The vorticity at which a superconducting disc nucleates in a non-uniform field

The linearized Ginzburg–Landau operator H = (−i∇ − A)² acts on the continuum disc r < 1, with ∂ψ/∂r = −2ψ at r = 1. The field is B = 14 − 4r², so A_φ = 7r − r³. Which angular factor e^(imφ) has the lowest level E, and what is E?

Bounds are rounded outwards (lower ones down, upper ones up). Gaps come from the printed numbers.

The enclosed flux is Φ = 7r² − r⁴ quanta, and sector m has the potential (m − Φ)²/r². Since 0 ≤ Φ ≤ 6, any m < 0 or m > 6 has a higher potential everywhere than the nearer of those two, and can't be lowest. Put x = r² and write the radial function as r^|m| f(x). For f > 0 obeying the boundary conditions, a sector's lowest level lies within the range of Hf/f (Barta). When its numerator and denominator are expanded in x^j(1 − x)^(n − j), with n the larger degree, Hf/f is a weighted mean of the ratios of their coefficients. Numerical solutions suggest separating the sectors at 10.7.

m = 3: Hf = −4x f″ − 16f′ − (42 − 55x + 14x² − x³)f, with f′(1) = −(5/2)f(1).
  f = 75 − 245x + 420x² − 492x³ + 428x⁴ − 278x⁵ + 128x⁶ − 37x⁷ + 5x⁸, f′ = −245 + 840x − 1476x² + 1712x³ − 1390x⁴ + 768x⁵ − 259x⁶ + 40x⁷,
  Hf/f = (770 − 2385x + 3259x² − 667x³ − 6681x⁴ + 14876x⁵ − 16790x⁶ + 11154x⁷ − 4315x⁸ + 921x⁹ − 107x¹⁰ + 5x¹¹)/(75 − 245x + 420x² − 492x³ + 428x⁴ − 278x⁵ + 128x⁶ − 37x⁷ + 5x⁸).
The ratios are 770/75 ≈ 10.27, 6085/580 ≈ 10.49, 21759/2095 ≈ 10.39, 48389/4638 ≈ 10.43, 73207/6962 ≈ 10.52, 78079/7422 ≈ 10.52, 60167/5726 ≈ 10.51, 33703/3193 ≈ 10.56, 13340/1260 ≈ 10.59, 3512/335 ≈ 10.48, 560/54 ≈ 10.37, 40/4 ≈ 10.00, all below 10.7.

m = 0: Hf = −4x f″ − 4f′ + (49x − 14x² + x³)f, with f′(1) = −f(1).
  f = 11 − 30x + 37x² − 24x³ + 8x⁴ − x⁵, f′ = −30 + 74x − 72x² + 32x³ − 5x⁴,
  Hf/f = (120 − 53x − 760x² + 1732x³ − 1624x⁴ + 765x⁵ − 185x⁶ + 22x⁷ − x⁸)/(11 − 30x + 37x² − 24x³ + 8x⁴ − x⁵).
The ratios are 120/11 ≈ 10.91, 907/58 ≈ 15.64, 2229/135 ≈ 16.51, 2779/184 ≈ 15.10, 2181/163 ≈ 13.38, 1254/97 ≈ 12.93, 533/38 ≈ 14.03, 140/9 ≈ 15.56, 16/1 ≈ 16.00, all above 10.7.

m = 1: Hf = −4x f″ − 8f′ − (14 − 51x + 14x² − x³)f, with f′(1) = −(3/2)f(1).
  f = 27 − 84x + 132x² − 129x³ + 81x⁴ − 30x⁵ + 5x⁶, f′ = −84 + 264x − 387x² + 324x³ − 150x⁴ + 30x⁵,
  Hf/f = (294 − 615x − 318x² + 3261x³ − 6045x⁴ + 5649x⁵ − 2863x⁶ + 756x⁷ − 100x⁸ + 5x⁹)/(27 − 84x + 132x² − 129x³ + 81x⁴ − 30x⁵ + 5x⁶).
The ratios are 294/27 ≈ 10.89, 2031/159 ≈ 12.77, 5346/432 ≈ 12.38, 8511/711 ≈ 11.97, 9447/777 ≈ 12.16, 7203/582 ≈ 12.38, 3629/299 ≈ 12.14, 1212/102 ≈ 11.88, 260/21 ≈ 12.38, 24/2 ≈ 12.00, all above 10.7.

m = 2: Hf = −4x f″ − 12f′ − (28 − 53x + 14x² − x³)f, with f′(1) = −2f(1).
  f = 110 − 357x + 615x² − 727x³ + 644x⁴ − 431x⁵ + 207x⁶ − 63x⁷ + 9x⁸, f′ = −357 + 1230x − 2181x² + 2576x³ − 2155x⁴ + 1242x⁵ − 441x⁶ + 72x⁷,
  Hf/f = (1204 − 3854x + 5939x² − 3765x³ − 5190x⁴ + 17249x⁵ − 22506x⁶ + 16533x⁷ − 6920x⁸ + 1566x⁹ − 189x¹⁰ + 9x¹¹)/(110 − 357x + 615x² − 727x³ + 644x⁴ − 431x⁵ + 207x⁶ − 63x⁷ + 9x⁸).
The ratios are 1204/110 ≈ 10.95, 9390/853 ≈ 11.01, 33619/3095 ≈ 10.86, 74916/6893 ≈ 10.87, 113334/10428 ≈ 10.87, 121283/11231 ≈ 10.80, 94512/8779 ≈ 10.77, 53832/4977 ≈ 10.82, 21698/2005 ≈ 10.82, 5863/547 ≈ 10.72, 984/91 ≈ 10.81, 76/7 ≈ 10.86, all above 10.7.

m = 4: Hf = −4x f″ − 20f′ − (56 − 57x + 14x² − x³)f, with f′(1) = −3f(1).
  f = 47 − 157x + 267x² − 298x³ + 232x⁴ − 123x⁵ + 40x⁶ − 6x⁷, f′ = −157 + 534x − 894x² + 928x³ − 615x⁴ + 240x⁵ − 42x⁶,
  Hf/f = (508 − 1345x + 473x² + 4456x³ − 11733x⁴ + 14951x⁵ − 10949x⁶ + 4570x⁷ − 1025x⁸ + 124x⁹ − 6x¹⁰)/(47 − 157x + 267x² − 298x³ + 232x⁴ − 123x⁵ + 40x⁶ − 6x⁷).
The ratios are 508/47 ≈ 10.81, 3735/313 ≈ 11.93, 11228/969 ≈ 11.59, 20780/1826 ≈ 11.38, 26403/2304 ≈ 11.46, 23163/2025 ≈ 11.44, 14091/1253 ≈ 11.25, 6052/538 ≈ 11.25, 1766/153 ≈ 11.54, 296/26 ≈ 11.38, 24/2 ≈ 12.00, all above 10.7.

m = 5: Hf = −4x f″ − 24f′ − (70 − 59x + 14x² − x³)f, with f′(1) = −(7/2)f(1).
  f = 62 − 214x + 363x² − 382x³ + 255x⁴ − 99x⁵ + 17x⁶, f′ = −214 + 726x − 1146x² + 1020x³ − 495x⁴ + 102x⁵,
  Hf/f = (796 − 1690x − 2232x² + 14495x³ − 25884x⁴ + 23198x⁵ − 10983x⁶ + 2644x⁷ − 337x⁸ + 17x⁹)/(62 − 214x + 363x² − 382x³ + 255x⁴ − 99x⁵ + 17x⁶).
The ratios are 796/62 ≈ 12.84, 5474/344 ≈ 15.91, 12904/883 ≈ 14.61, 18415/1375 ≈ 13.39, 19870/1414 ≈ 14.05, 15079/983 ≈ 15.34, 6973/460 ≈ 15.16, 1932/140 ≈ 13.80, 364/25 ≈ 14.56, 24/2 ≈ 12.00, all above 10.7.

m = 6: Hf = −4x f″ − 28f′ − (84 − 61x + 14x² − x³)f, with f′(1) = −4f(1).
  f = 38 − 129x + 200x² − 173x³ + 81x⁴ − 16x⁵, f′ = −129 + 400x − 519x² + 324x³ − 80x⁴,
  Hf/f = (420 + 354x − 6517x² + 15616x³ − 16766x⁴ + 8907x⁵ − 2283x⁶ + 305x⁷ − 16x⁸)/(38 − 129x + 200x² − 173x³ + 81x⁴ − 16x⁵).
The ratios are 420/38 ≈ 11.05, 3714/175 ≈ 21.22, 7721/361 ≈ 21.39, 7468/446 ≈ 16.74, 5349/361 ≈ 14.82, 3573/191 ≈ 18.71, 1441/63 ≈ 22.87, 212/12 ≈ 17.67, 20/1 ≈ 20.00, all above 10.7.

So the ground state has m = 3. Polynomials fitted to flatten Hf/f about the numerical energies, checked exactly, for it and for m = 2, which lies about 0.397 higher:
degree | E ≥ | E ≤ | m = 2 level ≥ | ≤ | E's gap/splitting | seconds
3 | −6 | 16 | −2 | 15 | 55 | 0.01
4 | 6.6 | 12.9 | 7.7 | 12.7 | 16 | 0.02
6 | 10.31 | 10.59 | 10.73 | 10.96 | 0.71 | 0.02
8 | 10.4516 | 10.4577 | 10.8492 | 10.8543 | 0.015 | 0.03
11 | 10.4546888 | 10.4546985 | 10.8517949 | 10.8518032 | 2.4e-5 | 0.04
15 | 10.45469362456 | 10.45469362524 | 10.85179909770 | 10.85179909830 | 1.7e-9 | 0.05

The candidate sectors' lowest levels are about 13.225 (m = 0), 12.046 (m = 1), 10.852 (m = 2), 10.455 (m = 3), 11.466 (m = 4), 14.212 (m = 5) and 18.858 (m = 6).

The lowest sector as B is scaled:
factor | m | lower | upper
0.3 | 0 | 3.9149 | 3.9150
0.55 | 1 | 6.4174 | 6.4175
0.85 | 2 | 9.1347 | 9.1348
1 | 3 | 10.4546 | 10.4547
1.1 | 3 | 11.3558 | 11.3559